The magnetization curve of the spin-½ XXZ sawtooth chain

Each cell n ∈ ℤ has spins aₙ and bₙ of length ½ (ħ = 1), and

H = H₀ − h Sᶻ_total, with H₀ = Σₙ [aˣₙbˣₙ + aʸₙbʸₙ + bˣₙaˣₙ₊₁ + bʸₙaʸₙ₊₁ + 2 (aᶻₙbᶻₙ + bᶻₙaᶻₙ₊₁) + 1.5 (aˣₙaˣₙ₊₁ + aʸₙaʸₙ₊₁) + 3 aᶻₙaᶻₙ₊₁].

Bound M, the ground state's Sᶻ per cell, for h ≥ 0.

Bounds on energies, M and h are rounded outwards (lower ones down, upper ones up). Widths come from the printed bounds.

Let e(h) be the ground-state energy per cell. At h = 3.6, the translates of

K = aˣ₁bˣ₁ + aʸ₁bʸ₁ + bˣ₁aˣ₂ + bʸ₁aʸ₂ + 2 aᶻ₁bᶻ₁ + 2 bᶻ₁aᶻ₂ + 1.5 (aˣ₁aˣ₂ + aʸ₁aʸ₂) + 3 aᶻ₁aᶻ₂ − 1.8 aᶻ₁ − 1.8 aᶻ₂ − 3.6 bᶻ₁

add up to H. The sectors of K begin at 5.35 for total Sᶻ = −3/2 (1 state), −0.470 for −½ (3), −3.3 for ½ (3) and −1.85 for 3/2 (1). So e(3.6) ≥ −3.3.

Below, L ≤ e comes in the same way from clusters of up to eleven spins, with optimized weights. These are separate certificates, which are not printed, and L(3.6) = −2.813 improves on the bound from K. A matrix-product state with ⟨H₀⟩ ≤ ε and magnetization m (both rounded safely) gives e ≤ U = ε − hm, rounded up. Reversing all spins shows that M ≥ 0 for h > 0. A ground state at h is a trial state at h′, so (h′ − h)M ≤ U(h) − L(h′), and the best h′ on each side gives the last column. A cluster certificate proves M = 1 for h > 6.501.

h | ε | m | U | L | proved M
0 | −1.1 | 0 | −1.1 | −1.126 | within ±0.38
0.6 | −1.046 | 0.4199 | −1.2979 | −1.328 | 0.28 to 0.51
1.2 | −0.9915 | 0.482 | −1.5699 | −1.605 | 0.40 to 0.52
1.8 | −0.9687 | 0.5 | −1.8687 | −1.899 | 0.450 to 0.525
2.4 | −0.9687 | 0.5 | −2.1687 | −2.198 | 0.469 to 0.537
3 | −0.9687 | 0.5 | −2.4687 | −2.501 | 0.479 to 0.570
3.6 | −0.8145 | 0.5472 | −2.7844 | −2.813 | 0.49 to 0.62
4.2 | −0.6574 | 0.5874 | −3.1244 | −3.152 | 0.51 to 0.66
4.8 | −0.4474 | 0.634 | −3.4906 | −3.519 | 0.56 to 0.71
5.4 | −0.1479 | 0.6926 | −3.8879 | −3.914 | 0.61 to 0.76
6 | 0.3414 | 0.7781 | −4.3272 | −4.34 | 0.68 to 0.88
6.6 | 1.75 | 1 | −4.85 | −4.85 | 1

The trial states stay at m ≈ 1/2 (1/2 of saturation) from h = 1.8 to 3, but with U − L up to 0.0323 there, M is held only loosely. The trial state at h = 1.8 has, averaged over n, ⟨aᶻₙ⟩ = 0.013, ⟨bᶻₙ⟩ = 0.486, ⟨aˣₙbˣₙ + aʸₙbʸₙ⟩ = −0.043, ⟨bˣₙaˣₙ₊₁ + bʸₙaʸₙ₊₁⟩ = −0.043, ⟨aᶻₙbᶻₙ⟩ = 0.001, ⟨bᶻₙaᶻₙ₊₁⟩ = 0.001, ⟨aˣₙaˣₙ₊₁ + aʸₙaʸₙ₊₁⟩ = −0.196 and ⟨aᶻₙaᶻₙ₊₁⟩ = −0.197.

At h = 2.4, the rows 1.2 and 3.6 give (−1.605 + 2.1687)/1.2 ≤ M ≤ (−2.1687 + 2.813)/1.2. That interval depends on the cluster (a run of sites in the order a₁, b₁, a₂, …) as follows.

best of up to three clusters of each length, by the sum of both L | L(1.2) | L(3.6) | M(2.4) | width, as a part of saturation | time
a₁b₁a₂ | −2.10001 | −3.3 | 0.05 to 0.95 | 90% | 0.04 s
a₁…b₂ | −2.10001 | −3.30001 | 0.05 to 0.95 | 90% | 0.06 s
a₁…a₃ | −1.679 | −2.896 | 0.40 to 0.61 | 21% | 0.09 s
a₁…b₃ | −1.679 | −2.896 | 0.40 to 0.61 | 21% | 0.2 s
a₁…a₄ | −1.655 | −2.855 | 0.42 to 0.58 | 16% | 0.3 s
a₁…b₄ | −1.654 | −2.855 | 0.42 to 0.58 | 16% | 0.6 s
a₁…a₅ | −1.615 | −2.83 | 0.461 to 0.552 | 9.1% | 1 s
a₁…b₅ | −1.615 | −2.83 | 0.461 to 0.552 | 9.1% | 4 s
first table (up to 11 spins) | −1.605 | −2.813 | 0.469 to 0.537 | 6.8% | 9 s

The rounded table can't prove an exactly flat plateau, but it limits how wide one can be. A state of magnetization M has ⟨H₀⟩ ≥ L + hM for every row of the first table. To be a ground state it must lie at or below every trial energy, which is possible only between the fields listed here for chosen values of M.

M | ⟨H₀⟩ ≥ | lowest h | highest h
0 | −1.126 | 0 | (−1.046 + 1.126)/0.4199 ≤ 0.20
1/2 | −0.998 | (−0.998 + 1.046)/(0.5 − 0.4199) ≥ 0.59 | (−0.8145 + 0.998)/(0.5472 − 0.5) ≤ 3.89